Density-matrix bounds for thiophosgene (CSCl₂) along its umbrella motion at C, (8e, 8o)

The model geometry is planar C2v, with these bond lengths in Å: each C–Cl 1.73; C–S 1.60. Angle: Cl1–C–Cl2 111°. The three bonds of C make equal angles θ with a plane through it, and are tilted rigidly, at fixed azimuths, to θ = 0°, 10°, 15°, 20°, 25°, 30° and 40°. At each point H is the Coulomb Hamiltonian of 8 electrons in the 8 natural orbitals of a ¹A′ CASSCF/cc-pVDZ solution, with 24 inner orbitals (14 a′, 10 a″) kept full. This finite model is defined by its integrals in double precision, and its lower bounds say nothing about the continuum.

Orbitals at 10° (Cs labels; main atomic weights):
1 (a′): σ(C–S); C 2s 42%, S 3p 36%
2 (a″): σ(C–Cl); Cl 3p 59%, C 2p 39%
3 (a′): σ(C–Cl, C–S); C 2p 40%, Cl 3p 40%
4 (a′): π(C–S); S 3p 54%, C 2p 41%
5 (a′): π*(C–S); C 2p 47%, S 3p 41%
6 (a′): σ*(C–Cl); Cl 3p 41%, C 2s 32%
7 (a″): σ*(C–Cl); C 2p 48%, Cl 3p 33%
8 (a′): σ*(C–S); S 3p 40%, C 2p 33%

E(θ) is H's lowest singlet eigenvalue, in millihartree (mEh) from −1354.344 hartree. The correlation energy will mean its depth below the restricted Hartree–Fock solution of H that is reached from Φ, the closed-shell determinant of these orbitals with most weight in that state. How do the lower bounds hold up along this path, and do MP2 or coupled cluster fall below them?

Energy bounds are rounded outwards (lower ones down, upper ones up), and MP2, CCSD and CCSD(T) energies towards E. The bounds' gaps, and the percentages that follow, come from the printed numbers.

⟨H⟩ is linear in the one- and two-electron density matrices (the moments), so its minimum under conditions that every state obeys is a lower bound, here certified in interval arithmetic. The minimizing moments are called the optimum. With annihilators a, occupations n = a†a and their total N, ⟨B†B⟩ ≥ 0 for any linear combination B of monomials aa (D), a†a† (Q) or a†a (G). For aaa (T1) or a†aa (T2), the three-electron terms cancel in ⟨B†B + BB†⟩ ≥ 0. The moments are spin-invariant, and obey the sum rules ⟨X(N − 8)⟩ = ⟨XS_z⟩ = 0 for X = 1 or a†a.

Full CI gives the trial state Ψ (¹A′), which is numerically exact, so the gaps below are the lower bounds' own slack.
θ | natural occupations | weight of Φ | correlation energy | E ≤
0° | 1.97 1.97 1.97 1.93 0.07 0.03 0.02 0.02 | 0.93 | 109 | −127.239
10° | 1.98 1.97 1.97 1.92 0.08 0.03 0.03 0.02 | 0.92 | 111 | −112.201
15° | 1.98 1.97 1.97 1.90 0.10 0.03 0.03 0.02 | 0.91 | 114 | −92.282
20° | 1.98 1.97 1.97 1.88 0.12 0.03 0.03 0.02 | 0.90 | 119 | −62.056
25° | 1.98 1.97 1.97 1.85 0.15 0.03 0.03 0.02 | 0.89 | 125 | −18.602
30° | 1.98 1.97 1.97 1.82 0.19 0.03 0.03 0.02 | 0.87 | 131 | 42.763
40° | 1.98 1.97 1.97 1.92 0.07 0.03 0.03 0.02 | 0.92 | 106 | 248.290

Lower bounds, with each gap as a share of the correlation energy:
θ | DQ | DQG | DQG+T1 | DQG+T1+T2
0° | −752 (573%) | −141.62 (13%) | −131.22 (3.7%) | −127.749 (0.47%)
10° | −739 (565%) | −126.92 (13%) | −116.33 (3.7%) | −112.719 (0.47%)
15° | −723 (553%) | −107.47 (13%) | −96.62 (3.8%) | −92.811 (0.46%)
20° | −700 (536%) | −77.89 (13%) | −66.71 (3.9%) | −62.604 (0.46%)
25° | −669 (520%) | −35.25 (13%) | −23.68 (4.1%) | −19.180 (0.46%)
30° | −629 (513%) | 25.21 (13%) | 37.20 (4.2%) | 42.150 (0.47%)
40° | −458 (666%) | 229.59 (18%) | 242.59 (5.4%) | 247.683 (0.57%)
mean seconds | 0.3 | 0.5 | 1.2 | 8.2

Next is the DQG optimum, uncertified. An eigenvalue is the least value of a condition's mean square over B with coefficients of norm 1 (– if above −10⁻⁵).
θ | DQG gap | largest difference from Ψ's occupations | T1 eigenvalue | T2 eigenvalue | gap closed by T1
0° | 14.381 | 0.011 | −0.0094 | −0.014 | 72%
10° | 14.719 | 0.012 | −0.0097 | −0.014 | 72%
15° | 15.188 | 0.012 | −0.010 | −0.014 | 71%
20° | 15.834 | 0.013 | −0.010 | −0.014 | 71%
25° | 16.648 | 0.014 | −0.011 | −0.015 | 69%
30° | 17.553 | 0.014 | −0.011 | −0.016 | 68%
40° | 18.70 | 0.013 | −0.013 | −0.018 | 70%

At 10°, Ψ has the leading weights |22220000⟩ 0.921, |22202000⟩ 0.030, |21120110⟩ 0.0057 (digits are occupations of that point's natural orbitals, in order). The DQG optimum violates T1, for example on orbitals 2 [σ(C–Cl)] and 6, 7 [σ*(C–Cl)]. Take B₁ = a₇↑a₆↓a₆↑ and B₂ = a₇↑a₂↓a₂↑ (braces are anticommutators).
rounded mean of | Ψ | DQG
{B₁†, B₁} = n₆↑n₆↓n₇↑ + (1−n₆↑)(1−n₆↓)(1−n₇↑) = 1 − n₆↑ − n₆↓ − n₇↑ + n₆↑n₆↓ + n₆↑n₇↑ + n₆↓n₇↑ | 0.9694 | 0.9750
{B₂†, B₂} = n₂↑n₂↓n₇↑ + (1−n₂↑)(1−n₂↓)(1−n₇↑) | 0.0030 | 0.0013
{B₁†, B₂} = [n₇↑ + (1−n₇↑)]a†₆↑a†₆↓a₂↓a₂↑ = a†₆↑a†₆↓a₂↓a₂↑ | −0.0425 | −0.0598
In the last column the cross term's size exceeds the Cauchy–Schwarz limit √(0.9750×0.0013) = 0.0356. For B = B₁ + 11B₂, ⟨B†B + BB†⟩ = 0.9750 + 121×0.0013 − 22×0.0598 = −0.1833, against 0.3974 in Ψ. Alone, this 2×2 block gives E ≥ −126.84, closing 0.5% of the gap.

That optimum also violates T2, for example on orbitals 1 [σ(C–S)], 4 [π(C–S)] and 5 [π*(C–S)]. Take B₁ = a†₁↓a₄↑a₁↑ and B₂ = a†₅↓a₅↑a₄↑.
rounded mean of | Ψ | DQG
{B₁†, B₁} = n₁↑(1−n₁↓)n₄↑ + (1−n₁↑)n₁↓(1−n₄↑) = n₁↓ − n₁↑n₁↓ + n₁↑n₄↑ − n₁↓n₄↑ | 0.0054 | 0.0014
{B₂†, B₂} = n₄↑n₅↑(1−n₅↓) + (1−n₄↑)(1−n₅↑)n₅↓ | 0.0028 | 0.0005
{B₁†, B₂} = −[n₄↑ + (1−n₄↑)]a†₁↑a†₅↓a₅↑a₁↓ = −a†₁↑a†₅↓a₅↑a₁↓ | −0.0011 | −0.0020
In the last column the cross term's size exceeds the Cauchy–Schwarz limit √(0.0014×0.0005) = 0.0008. For B = B₁ + B₂, ⟨B†B + BB†⟩ = 0.0014 + 0.0005 − 2×0.0020 = −0.0021, against 0.0060 in Ψ. Alone, this 2×2 block gives E ≥ −126.90, closing 0.1% of the gap.

At 40°, where the DQG gap is largest in mEh, Ψ has the leading weights |22220000⟩ 0.924, |22202000⟩ 0.024, |21211010⟩ 0.0081. The DQG optimum violates T1, for example on orbitals 4, 5 [mixed] and 7 [σ*(C–Cl, C–S)]. Take B₁ = a₇↓a₇↑a₄↑ and B₂ = a₅↓a₅↑a₄↑.
rounded mean of | Ψ | DQG
{B₁†, B₁} = n₄↑n₇↑n₇↓ + (1−n₄↑)(1−n₇↑)(1−n₇↓) = 1 − n₄↑ − n₇↑ − n₇↓ + n₄↑n₇↑ + n₄↑n₇↓ + n₇↑n₇↓ | 0.0342 | 0.0340
{B₂†, B₂} = n₄↑n₅↑n₅↓ + (1−n₄↑)(1−n₅↑)(1−n₅↓) | 0.0033 | 0.0001
{B₁†, B₂} = [n₄↑ + (1−n₄↑)]a†₇↑a†₇↓a₅↓a₅↑ = a†₇↑a†₇↓a₅↓a₅↑ | 0.0064 | 0.0096
In the last column the cross term's size exceeds the Cauchy–Schwarz limit √(0.0340×0.0001) = 0.0018. For B = B₁ − 3B₂, ⟨B†B + BB†⟩ = 0.0340 + 9×0.0001 − 6×0.0096 = −0.0227, against 0.0255 in Ψ. Alone, this 2×2 block gives E ≥ 229.65, closing 0.3% of the gap.

That optimum also violates T2, for example on orbitals 1 [σ(C–Cl, C–S)], 4 [mixed] and 8 [σ*(C–Cl, C–S)]. For B = a†₄↓a₈↑a₁↑, {B†, B} = n₁↑(1−n₄↓)n₈↑ + (1−n₁↑)n₄↓(1−n₈↑) = n₄↓ − n₁↑n₄↓ + n₁↑n₈↑ − n₄↓n₈↑ has the mean 0.0023 in Ψ, but −0.0020 in that optimum. Alone, this inequality gives E ≥ 229.65, closing 0.3% of the gap.

MP2, CCSD (iterated from the CISD amplitudes) and CCSD(T) are floating-point values for the same H, on the restricted Hartree–Fock solution that Φ relaxes to.
θ | HOMO–LUMO gap (hartree) | MP2 | CCSD | CCSD(T)
0° | 0.59 | −113.2 | −125.65 | −126.63
10° | 0.56 | −97.3 | −110.57 | −111.55
15° | 0.53 | −76.1 | −90.60 | −91.58
20° | 0.50 | −44.1 | −60.30 | −61.28
25° | 0.47 | 1.6 | −16.69 | −17.72
30° | 0.44 | 65.5 | 45.0 | 43.72
40° | 0.55 | 264.6 | 250.6 | 248.90
All the values shown lie above the upper bounds, and so above E.

One point's lower bound and another's upper bound enclose E(40°) − E(0°), which the trial energies put at 375.529.
conditions | at least | at most | width over that
DQG | 229.59 − (−127.239) = 356.829 | 248.290 − (−141.62) = 389.91 | 8.8%
DQG+T1 | 242.59 − (−127.239) = 369.829 | 248.290 − (−131.22) = 379.51 | 2.6%
DQG+T1+T2 | 247.683 − (−127.239) = 374.922 | 248.290 − (−127.749) = 376.039 | 0.30%
DQG proves that 0° is the lowest of these points in this orbital space, whereas DQ cannot rule out 10°, 15°, 20°, 25°, 30° or 40°.